Order of two Bloch levels at Γ in a tetragonal lattice with space group P4₃2₁2

A particle in the infinite continuum has H = −∇² + V, with

V = −0.2 C₁ + 0.2 C₂
C₁ = cos x cos 2z + cos y cos 2z
C₂ = sin(x + y) cos z + sin(x − y) sin z

The coordinates are the phases bᵢ·r of the cell's reciprocal basis, so ∇² = ∂x² + ∂y² + 0.25∂z², with energies in units of ħ²b₁²/2m. Reciprocal vectors G = (h, j, l) have integer entries, and |G|² = h² + j² + 0.25l².

At Bloch vector k = (0, 0, 0), sector A is even under (x, y, z) → (−y + π, x + π, z + 3π/2), and odd under (−x + π, y + π, −z + 3π/2). Sector B is even under (x + π, −y + π, −z + π/2), and odd under (−y, −x, −z + π). Bound their lowest levels, E_A and E_B, and Δ = E_B − E_A.

Bounds are rounded outwards (lower ones down, upper ones up), and each term in a sum's upper bound is rounded up. Percentages, and bounds on Δ for this V, come from the printed numbers.

Term by term V ≥ −(0.2×2 + 0.2×2) = −0.8, and subdividing the cell proves V ≥ v = −0.52.

Sector A has symmetrized waves of kinetic energy 1, 1.25, 2, …, of which four are needed.

function | kinetic energy t | mean square
f₁ = cos x − cos y | 1 | 1
f₂ = sin x cos z + sin x sin z − sin y cos z + sin y sin z | 1.25 | 1
f₃ = cos 2x cos 2z − cos 2y cos 2z | 5 | 1/2
f₄ = sin(2x + y) cos z + sin(2x − y) sin z − sin(x + 2y) cos z − sin(x − 2y) sin z | 5.25 | 1

C₁f₁ = (1/2) f₃
C₂f₁ = −(1/2) f₂ + (1/2) f₄
Vf₁ = −0.1 f₂ − 0.1 f₃ + 0.1 f₄

So f₁ has energy θ = 1, and squared couplings (after normalization) w₂ = 0.1² = 0.01, w₃ = 0.1²/2 = 0.005 and w₄ = 0.1² = 0.01. W = V − v is nonnegative with mean 0.52 in f₁, so Cauchy–Schwarz gives W ≥ |Wf₁⟩⟨Wf₁|/⟨f₁, Wf₁⟩ (Aronszajn). This rank-one term lifts the lowest level of −∇² + v from 0.48 to at least E, for any E between that and the next level, 0.73, at which Σ w/(t + v − E) ≤ 0.52²/(E − 0.48) − 0.52. At E = 0.71 the left side is 0.01/0.02 + 0.005/3.77 + 0.01/4.02 ≤ 0.500 + 0.002 + 0.003 = 0.505 and the right is at least 0.655, so E_A ≥ 0.71. V averages 0 in f₂, so f₁ + u f₂ has energy (1 − 0.2 u + 1.25 u²)/(1 + u²), and u = 0.35 gives E_A ≤ 0.97.

Sector B starts at t = 1, 1.25, 2, …, of which four are needed.

function | t | mean square
g₁ = sin 2z | 1 | 1/2
g₂ = sin(x + y) sin z + sin(x − y) cos z | 2.25 | 1/2
g₃ = sin(x + y) sin 3z − sin(x − y) cos 3z | 4.25 | 1/2
g₄ = cos x sin 4z + cos y sin 4z | 5 | 1/2

C₁g₁ = (1/2) g₄
C₂g₁ = (1/2) g₂ + (1/2) g₃
Vg₁ = 0.1 g₂ + 0.1 g₃ − 0.1 g₄

Here θ = 1, and w₂ = 0.1² = 0.01, w₃ = 0.1² = 0.01 and w₄ = 0.1² = 0.01. Now W has mean 0.52, and E = 0.72 lies between 0.48 and 0.73. The sum is 0.01/1.01 + 0.01/3.01 + 0.01/3.76 ≤ 0.010 + 0.004 + 0.003 = 0.017, against 0.52²/0.24 − 0.52 ≥ 0.606, so E_B ≥ 0.72. V averages 0 in g₂, so g₁ + u g₂ has energy (1 + 0.2 u + 2.25 u²)/(1 + u²), and u = −0.079 gives E_B ≤ 1.00.

So far −0.25 ≤ Δ ≤ 0.29, which leaves the order open. Now let P project on a sector's n functions of least kinetic energy, listed above or not. Ritz's upper bound ignores the rest. Schur's lower bound keeps the couplings to them, but lowers V to −0.52 among them. Aronszajn's lowers W = V + 0.52 ≥ 0 to WP(PWP)⁻¹PW, and also bounds the second level, which Temple's inequality needs.

sector | n | Ritz (upper) | Schur | Aronszajn | Temple | (upper − best lower)/splitting | time
A | 1 | 1.00 | 0.69 | 0.71 | 0.18 | 1103% | 5 ms
A | 3 | 0.9644 | 0.9593 | 0.9594 | 0.9105 | 19% | 4 ms
A | 7 | 0.9640 | 0.9595 | 0.9596 | 0.9119 | 17% | 5 ms
A | 17 | 0.960154 | 0.960096 | 0.960097 | 0.959245 | 0.22% | 6 ms
A | 39 | 0.9601031 | 0.9601019 | 0.9601019 | 0.9600651 | 0.0046% | 9 ms
A | 86 | 0.96010204 | 0.96010203 | 0.96010203 | 0.96010201 | 3.8×10⁻⁵% | 19 ms
B | 1 | 1.00 | 0.72 | 0.72 | no bound | 1065% | 4 ms
B | 3 | 1.000 | 0.979 | 0.980 | 0.868 | 76% | 4 ms
B | 7 | 0.9919 | 0.9854 | 0.9855 | 0.9100 | 24% | 5 ms
B | 17 | 0.986409 | 0.986386 | 0.986387 | 0.985831 | 0.084% | 6 ms
B | 39 | 0.9863904 | 0.9863884 | 0.9863884 | 0.9863130 | 0.0076% | 9 ms
B | 86 | 0.98638854 | 0.98638853 | 0.98638853 | 0.98638851 | 3.8×10⁻⁵% | 19 ms

Hence 0.02628649 ≤ Δ ≤ 0.02628651, and A is lower. Among all the levels at this k (uncertified), E_A is band 7 and E_B is band 8.

First-order perturbation theory gives Δ = 0, missing the splitting. Second order gives 1 − 0.01/0.25 − 0.005/4 − 0.01/4.25 ≈ 0.956397 for A, which is provably too low, by about 14% of |Δ|. For B it gives 1 − 0.01/1.25 − 0.01/3.25 − 0.01/4 ≈ 0.986423, which is provably too high, by about 0.13% of |Δ|.

With λV in place of V, the two unrounded second-order sums predict Δ ≈ 0.03003 λ².

λ | predicted | certified Δ
−1 | 0.0300 | [0.0262, 0.0263]
0.25 | 0.00188 | [0.00185, 0.00186]
0.5 | 0.00751 | [0.00723, 0.00724]
1 | 0.0300 | [0.0262, 0.0263]
2 | 0.120 | [0.0807, 0.0808]
4 | 0.480 | [0.182, 0.183]